An entropy bound for a polygonal well

A particle in the plane has H = −∇² + N² (ħ²/2m = 1), where N = max[−2x − y, −2y, 3x + y, 2x + 2y]. Enclose its lowest energy E₀.

Bounds are rounded outwards (lower ones down, upper ones up). Percentage gaps come from the rounded numbers as printed.

Cut the polygon N ≤ 1 into triangles from the origin. The polygon's sides are
  −2x − y = 1 from (−3/2, 2) to (−1/4, −1/2): area 5/8, |∇N|² = 5
  −2y = 1 from (−1/4, −1/2) to (1/2, −1/2): area 3/16, |∇N|² = 4
  3x + y = 1 from (1/2, −1/2) to (1/4, 1/4): area 1/8, |∇N|² = 10
  2x + 2y = 1 from (1/4, 1/4) to (−3/2, 2): area 7/16, |∇N|² = 8
So its area is A = 5/8 + 3/16 + 1/8 + 7/16 = 11/8, and |∇N|² has the mean μ = (25/8 + 3/4 + 5/4 + 7/2)/(11/8) = 69/11.

The logarithmic Sobolev inequality and Gibbs's principle give βE₀ ≥ 2 + ln(πβ/Z) for every β > 0, where Z = ∫exp(−βN²) = A/β. The best β makes the right side 2. The logarithmic Sobolev bound is E₀ ≥ 2√(π/A) = 2√(8π/11) = 4√22·√π/11 > 3.02.

The state exp(−aN²/2) has the energy μa + 1/a. The best width of the trial state gives E₀ ≤ 2√μ = 2√(69/11) = 2√759/11 < 5.01.

So 3.02 ≤ E₀ ≤ 5.01, a gap of 40% of the upper bound. A grid gives about 3.70 (uncertified).